Classical spins with Kitaev terms on the Lieb lattice, with J₁ and K₂

The infinite Lieb lattice consists of the integer points (x, y) with no odd coordinate (type A) or one (type B), with metric R² = x² + y². Each site has a classical unit vector S in three dimensions, and each pair of class 1 has the energy J₁ S·S′ and each pair of class 2 has the energy K₂ S_γS′_γ. For the separation (x, y) from S to S′, n is the shortest integer vector along (x, y, 0), and γ is the axis on which n vanishes.

class | R² | example | pairs per site
1 | 1 | (0,0) to (1,0), A–B | 4/3
2 | 2 | (1,0) to (0,1), B–B | 4/3

Bound the ground-state energy per site, E₀, for (J₁, K₂) = (3, 2), (−2, 1), (−2, −1) and (4, −3).

Decimal bounds are rounded outwards (lower ones down, upper ones up). Gaps come from the printed bounds.

The Luttinger–Tisza method relaxes |S| = 1 on every site to ⟨|S|²⟩ = 1 on average. The energy is then a quadratic form in Fourier modes, so E₀ ≥ min λ(k), where λ is the lowest eigenvalue of Λ = ½ Σ M e^(ik·r), summed over the separations r from one sublattice to another, with M the matrix of a bond S·MS′. Here k·r = ux + vy, and the sublattices are those of (0,0), (0,1) and (1,0). The nonzero upper entries are
Λ(1x,2x) = Λ(1y,2y) = Λ(1z,2z) = J₁ cos v
Λ(1x,3x) = Λ(1y,3y) = Λ(1z,3z) = J₁ cos u
Λ(2z,3z) = 2K₂ cos u cos v

Symmetric points of the zone, with some exact eigenvalues, are:
k₁ = (0°, 0°): −2K₂, 0 (×2), and six more
k₂ = (90°, 0°): −J₁ (×3), 0 (×3), J₁ (×3)
k₃ = (90°, 90°): 0 (×9)

For (3, 2), the largest singular value of M is 3 in class 1 and 2 in class 2, so term by term E₀ ≥ −(4/3)·3 − (4/3)·2 = −20/3.
In floating point, λ = −4.2426, −3, 0 at the symmetric points. The least found is −4.2426, at k₁. A grid of N steps along each reciprocal period misses at most B(2π/N)²/8, where B sums bounds on Λ's second derivatives in those phases. With B = 7/2, the grids N = 8, 64, 8192 (refined only where needed, in interval arithmetic) each have the least λ = −4.2426, and so prove E₀ ≥ −4.52, −4.2469, −4.2427.
Lyons and Kaplan fix ⟨|S|²⟩ on each type of site, so a shift of Λ’s diagonal that sums to zero costs unit spins nothing. Adding 1/3 on A and −1/6 on B lifts the least λ to −25/6, at k₁. With B = 7/2, the grid N = 8192 has the least λ = −25/6, and so proves E₀ ≥ −4.1667.
Nearly coplanar spins with periods (2,0), (0,2), pointing along [818,575,0] at (0,0); [−1227,−863,−1323] at (1,0); [−1227,−863,1323] at (0,1), have energies per site, coupling by coupling, of (−2.99996, −1.16670) and E ≤ −4.1666. So −4.1667 ≤ E₀ ≤ −4.1666. Relative to the size of the upper bound, the gaps were 60% (terms), 1.8% (Luttinger–Tisza) and 0.0024% (Lyons–Kaplan, all from the grid and rounding).

For (−2, 1), the largest singular value of M is 2 in class 1 and 1 in class 2, so term by term E₀ ≥ −(4/3)·2 − (4/3)·1 = −4.
Here λ = −2.8284, −2, 0 at the symmetric points. The least found is −2.8284, at k₁. With B = 2, the grids N = 8, 64, 8192 each have the least λ = −2.8284, and so prove E₀ ≥ −2.99, −2.8309, −2.8285.
Adding 4/3 on A and −2/3 on B lifts the least λ to −8/3, at k₁. With B = 2, the grid N = 8192 has the least λ = −8/3, and so proves E₀ ≥ −2.6667.
Parallel spins along (−1,0,0) have energies (−8/3, 0) and E = −8/3. So −2.6667 ≤ E₀ ≤ −8/3. The gaps were 50% (terms), 6.1% (Luttinger–Tisza) and 0.0013% (Lyons–Kaplan, all from the grid and rounding).

For (−2, −1), the largest singular value of M is 2 in class 1 and 1 in class 2, so term by term E₀ ≥ −(4/3)·2 − (4/3)·1 = −4.
Here λ = −4, −2, 0 at the symmetric points. The least found is −4, at k₁.
Parallel spins along (0,0,1) have energies (−8/3, −4/3) and E = −4. So E₀ = −4.

For (4, −3), the largest singular value of M is 4 in class 1 and 3 in class 2, so term by term E₀ ≥ −(4/3)·4 − (4/3)·3 = −28/3.
Here λ = −9.4031, −4, 0 at the symmetric points. The least found is −9.4031, at k₁. That is weaker than the bound so far. The eigenvector at (0°, 0°) would need |S|² = (0.80, 1.10, 1.10) on the sublattices.
Adding −4/3 on A and 2/3 on B lifts the least λ to −28/3, at k₁.
Collinear spins with periods (2,0), (0,2), pointing along [0,0,−1] at (0,0); [0,0,1] at (1,0), (0,1), have energies (−16/3, −4) and E = −28/3. So E₀ = −28/3.